Squares of differential operators for a quartic dispersion

(a) On the line, with p = −i d/dx, let H = p⁴ − (1/2)p² + 4x⁴ + 2x². Enclose E₀, the infimum of ⟨H⟩.
(b) As in (a), with H = p⁴ − p² + 4x⁴ + 2x².
(c) As in (a), with H = p⁴ − 6p² + 4x⁴ + 2x².

Bounds are rounded outwards (lower ones down, upper ones up). Gaps and percentages come from the rounded numbers as printed.

(a) H is real, so take ψ real. Products are reduced by parts: ∫fψψ′ = −½∫f′ψ², ∫fψ′ψ″ = −½∫f′ψ′² and ∫fψψ″ = ∫(½f″ψ² − fψ′²).

The squares
  ‖ψ″ + (4/5)ψ‖² = ⟨p⁴ − (8/5)p² + 16/25⟩
  4‖x²ψ − (3/10)ψ‖² = ⟨4x⁴ − (12/5)x² + 9/25⟩
  (11/10)‖ψ′ + 2xψ‖² = ⟨(11/10)p² + (22/5)x² − 11/5⟩
add up to ⟨H − 6/5⟩, so E₀ ≥ 6/5 = 1.2.

Mixing xψ′ into the squares does better:
  ‖ψ″ + 2x²ψ + 2xψ′ + (5/4)ψ‖² = ⟨p⁴ − (9/2)p² + 4x⁴ − 7x² + 49/16⟩
  4‖ψ′ + (3/2)xψ‖² = ⟨4p² + 9x² − 6⟩
These add up to ⟨H − 47/16⟩, so E₀ ≥ 47/16 > 2.937.

The state e^(−3x²/4) has ⟨p⁴⟩ = 27/16, ⟨p²⟩ = 3/4, ⟨x⁴⟩ = 1/3 and ⟨x²⟩ = 1/3, so E₀ ≤ 27/16 − 3/8 + 4/3 + 2/3 = 53/16 < 3.313.

The state (1 − x²/5)e^(−x²/2) has ⟨p⁴⟩ = 537/332, ⟨p²⟩ = 127/166, ⟨x⁴⟩ = 105/332 and ⟨x²⟩ = 55/166, so E₀ ≤ 537/332 − 127/332 + 105/83 + 55/83 = 525/166 < 3.163.

So 2.937 ≤ E₀ ≤ 3.163, a gap of 7.2% of the height above the least value of H's Weyl symbol (3.16). Numerically (uncertified) E₀ ≈ 3.1003. On the same scale the lower bounds 1.200 and 2.937 miss it by 60% and 5.2%, and the upper bounds 3.313 and 3.163 by 6.7% and 2.0%.

(b) The squares
  ‖ψ″ + ψ‖² = ⟨p⁴ − 2p² + 1⟩
  4‖x²ψ − (1/4)ψ‖² = ⟨4x⁴ − 2x² + 1/4⟩
  ‖ψ′ + 2xψ‖² = ⟨p² + 4x² − 2⟩
add up to ⟨H − 3/4⟩, so E₀ ≥ 3/4 = 0.75.

Mixing xψ′ into the squares does better:
  ‖ψ″ + 2x²ψ + 2xψ′ + (7/6)ψ‖² = ⟨p⁴ − (13/3)p² + 4x⁴ − (22/3)x² + 109/36⟩
  (10/3)‖ψ′ + (33/20)xψ‖² = ⟨(10/3)p² + (363/40)x² − 11/2⟩
  (31/120)‖xψ‖² = ⟨(31/120)x²⟩
These add up to ⟨H − 89/36⟩, so E₀ ≥ 89/36 > 2.47.

The state e^(−3x²/4) has ⟨p⁴⟩ = 27/16, ⟨p²⟩ = 3/4, ⟨x⁴⟩ = 1/3 and ⟨x²⟩ = 1/3, so E₀ ≤ 27/16 − 3/4 + 4/3 + 2/3 = 47/16 < 2.94.

The state (1 − x²/4)e^(−x²/2) has ⟨p⁴⟩ = 131/68, ⟨p²⟩ = 29/34, ⟨x⁴⟩ = 19/68 and ⟨x²⟩ = 31/102, so E₀ ≤ 131/68 − 29/34 + 19/17 + 31/51 = 571/204 < 2.80.

So 2.47 ≤ E₀ ≤ 2.80, a gap of 11% of the height above the least value of H's Weyl symbol (2.95). Numerically (uncertified) E₀ ≈ 2.698. On the same scale the lower bounds 0.75 and 2.47 miss it by 66% and 7.7%, and the upper bounds 2.94 and 2.80 by 8.2% and 3.5%.

(c) The squares
  ‖ψ″ + (49/16)ψ‖² = ⟨p⁴ − (49/8)p² + 2401/256⟩
  4‖x²ψ − (3/32)ψ‖² = ⟨4x⁴ − (3/4)x² + 9/256⟩
  (1/8)‖ψ′ + 4xψ‖² = ⟨(1/8)p² + 2x² − 1/2⟩
  (3/4)‖xψ‖² = ⟨(3/4)x²⟩
add up to ⟨H + 1141/128⟩, so E₀ ≥ −1141/128 > −8.92.

Mixing xψ′ into the squares does better:
  ‖ψ″ + 2x²ψ + 2xψ′ + (7/3)ψ‖² = ⟨p⁴ − (20/3)p² + 4x⁴ − (8/3)x² + 43/9⟩
  (2/3)‖ψ′ + (5/2)xψ‖² = ⟨(2/3)p² + (25/6)x² − 5/3⟩
  (1/2)‖xψ‖² = ⟨(1/2)x²⟩
These add up to ⟨H + 28/9⟩, so E₀ ≥ −28/9 > −3.12.

The state e^(−x²) has ⟨p⁴⟩ = 3, ⟨p²⟩ = 1, ⟨x⁴⟩ = 3/16 and ⟨x²⟩ = 1/4, so E₀ ≤ 3 − 6 + 3/4 + 1/2 = −7/4 = −1.75.

The state (1 − x²/2)e^(−3x²/4) has ⟨p⁴⟩ = 91/16, ⟨p²⟩ = 55/36, ⟨x⁴⟩ = 11/81 and ⟨x²⟩ = 5/27, so E₀ ≤ 91/16 − 55/6 + 44/81 + 10/27 = −3325/1296 < −2.56.

So −3.12 ≤ E₀ ≤ −2.56, a gap of 8.9% of the height above the least value of H's Weyl symbol (6.26). Numerically (uncertified) E₀ ≈ −2.737. On the same scale the lower bounds −8.92 and −3.12 miss it by 99% and 6.1%, and the upper bounds −1.75 and −2.56 by 16% and 2.8%.